Ground-state phase diagram of the hard-core lattice gas on the square bilayer

The infinite square bilayer consists of the integer points (x, y, z) with z = 0 or 1, with metric R² = x² + y² + z². Each site has an occupation n = 0 or 1, and H = Σ V nᵢnⱼ − Σ μ nᵢ, counting each pair once, with couplings labelled by symmetry class. No two particles may form a pair of class 1, 1′, 2 or 2′.

class | R² | example | pairs per site
1 | 1 | (0,0,0) to (1,0,0), Δz = 0 | 2
1′ | 1 | (0,0,0) to (0,0,1), Δz = ±1 | 1/2
2 | 2 | (0,0,0) to (1,0,1), Δz = ±1 | 2
2′ | 2 | (0,0,0) to (1,1,0), Δz = 0 | 2
3 | 3 | (0,0,0) to (1,1,1) | 2
4 | 4 | (0,0,0) to (2,0,0) | 2
5′ | 5 | (0,0,0) to (2,0,1), Δz = ±1 | 2

Bound the ground-state energy per site, E₀, for all real V₃, V₄, V₅′ and μ.

With spatial averages θ = ⟨n⟩ and P = ⟨nᵢnⱼ⟩, the energy per site is E = −μθ + 2V₃P₃ + 2V₄P₄ + 2V₅′P₅′. An inequality that holds in every state of a small cluster can be averaged over all the cluster's symmetry images. That makes it a linear constraint on these moments in any configuration, periodic or not. Below, a, b, c, … are the values on a cluster's sites, in order, and brackets give the classes of their pairs.

On the right triangle a (0,0,0), b (2,0,0), c (0,0,1) [ac excluded; ab in class 4; bc in 5′], the integer N = a−b+c has ⟨N⟩ = θ and ⟨N²⟩ = 3θ − 2P₄ − 2P₅′, so N(N−1) ≥ 0 gives L₁ = θ − P₄ − P₅′ ≥ 0.
On the tetrahedron a (0,−1,0), b (−1,0,0), c (0,1,0), d (1,0,1) [ab, bc excluded; ad, cd in 3; ac in 4; bd in 5′], N = a+b+c−d has ⟨N⟩ = 2θ and ⟨N²⟩ = 4θ − 4P₃ + 2P₄ − 2P₅′, so N(N−1) ≥ 0 gives L₂ = θ − 2P₃ + P₄ − P₅′ ≥ 0.
On the cube a (0,0,0), b (1,0,0), c (0,1,0), d (1,1,0), e (0,0,1), f (1,0,1), g (0,1,1), k (1,1,1) [ab, ac, ad, ae, af, ag, bc, bd, be, bf, bk, cd, ce, cg, ck, df, dg, dk, ef, eg, ek, fg, fk, gk excluded; ak, bg, cf, de in 3], N = a+b+c+d+e+f+g+k has ⟨N⟩ = 8θ and ⟨N²⟩ = 8θ + 8P₃, so (N−1)(N−2) ≥ 0 gives L₃ = 1 − 8θ + 4P₃ ≥ 0.
On a (0,−1,0), b (−1,0,0), c (0,0,0), d (1,0,0), e (0,1,0), f (0,−1,1), g (−1,0,1), k (0,0,1), l (1,0,1), m (0,1,1) [ab, ac, ad, af, ak, bc, be, bg, bk, cd, ce, cf, cg, ck, cl, cm, de, dk, dl, ek, em, fg, fk, fl, gk, gm, kl, km, lm excluded; ag, al, bf, bm, df, dm, eg, el in 3; ae, bd, fm, gl in 4; am, bl, dg, ef in 5′], N = a+b+c+d+e+f+g+k+l+m has ⟨N⟩ = 10θ and ⟨N²⟩ = 10θ + 16P₃ + 8P₄ + 8P₅′, so (N−1)(N−2) ≥ 0 gives L₄ = 1 − 10θ + 8P₃ + 4P₄ + 4P₅′ ≥ 0.

These, with the obvious P₃ ≥ 0, P₄ ≥ 0 and P₅′ ≥ 0, enclose a polytope with 8 vertices. As E is linear, its least value at a vertex bounds E₀ from below.

vertex | k with Lₖ = 0 | θ | P₃ | P₄ | P₅′ | E
I | 1, 2 | 0 | 0 | 0 | 0 | 0
II | 1, 2, 3 | 1/4 | 1/4 | 1/4 | 0 | (2V₃ + 2V₄ − μ)/4
III | 1, 3 | 1/8 | 0 | 1/8 | 0 | (2V₄ − μ)/8
IV | 3, 4 | 1/8 | 0 | 1/16 | 0 | (V₄ − μ)/8
V | 4 | 1/10 | 0 | 0 | 0 | −μ/10
VI | 2, 3, 4 | 1/6 | 1/12 | 0 | 0 | (V₃ − μ)/6
VII | 1, 2, 3 | 1/8 | 0 | 0 | 1/8 | (2V₅′ − μ)/8
VIII | 3, 4 | 1/8 | 0 | 0 | 1/16 | (V₅′ − μ)/8

Periodic structures realize these:
I: the empty lattice.
II: particles only at (0,0,0), (1,1,1), with periods (2,0,0), (0,2,0) (8-site cell).
III: particles only at (0,0,1), with periods (2,0,0), (0,2,0) (8-site cell).
IV: particles only at (0,0,1), with periods (2,0,0), (1,2,0) (8-site cell).
V: particles only at (0,0,0), with periods (2,−1,0), (1,2,0) (10-site cell).
VI: particles only where 2x − y + 3z ≡ 0 mod 6 (12-site cell).
VII: particles only at (0,0,0), (0,2,1), with periods (2,2,0), (2,−2,0) (16-site cell).
VIII: particles only where 2x − y + 4z ≡ 0 mod 8 (16-site cell).

As all 8 are realized, the bound is always exact. A realized vertex is a ground state wherever no adjacent vertex (in brackets) is lower, for example:
VI: μ ≥ V₃ (I), 4V₃ + 6V₄ ≥ μ (II), 3V₄ + μ ≥ 4V₃ (IV), 2μ ≥ 5V₃ (V), 6V₅′ + μ ≥ 4V₃ (VII), 3V₅′ + μ ≥ 4V₃ (VIII).
VII: μ ≥ 2V₅′ (I), 4V₃ + 4V₄ ≥ 2V₅′ + μ (II), V₄ ≥ V₅′ (III), 4V₃ ≥ 6V₅′ + μ (VI), V₅′ ≤ 0 (VIII).
VIII: V₄ ≥ V₅′ (IV), μ ≥ 5V₅′ (V), 4V₃ ≥ 3V₅′ + μ (VI), V₅′ ≥ 0 (VII).

The last table starts from the box in which each moment has its own range, and admits the Lₖ by cluster size. It counts the region's vertices and those that a structure realizes. The searches whose results were kept took 0.05 s, with candidate clusters and inequalities already listed.

inequalities | vertices | realized | relative volume
none | 16 | 1 | 29800
up to 3 sites | 8 | 1 | 4960
up to 4 sites | 6 | 1 | 1860
up to 8 sites | 6 | 5 | 1.01
up to 10 sites | 8 | 8 | 1.00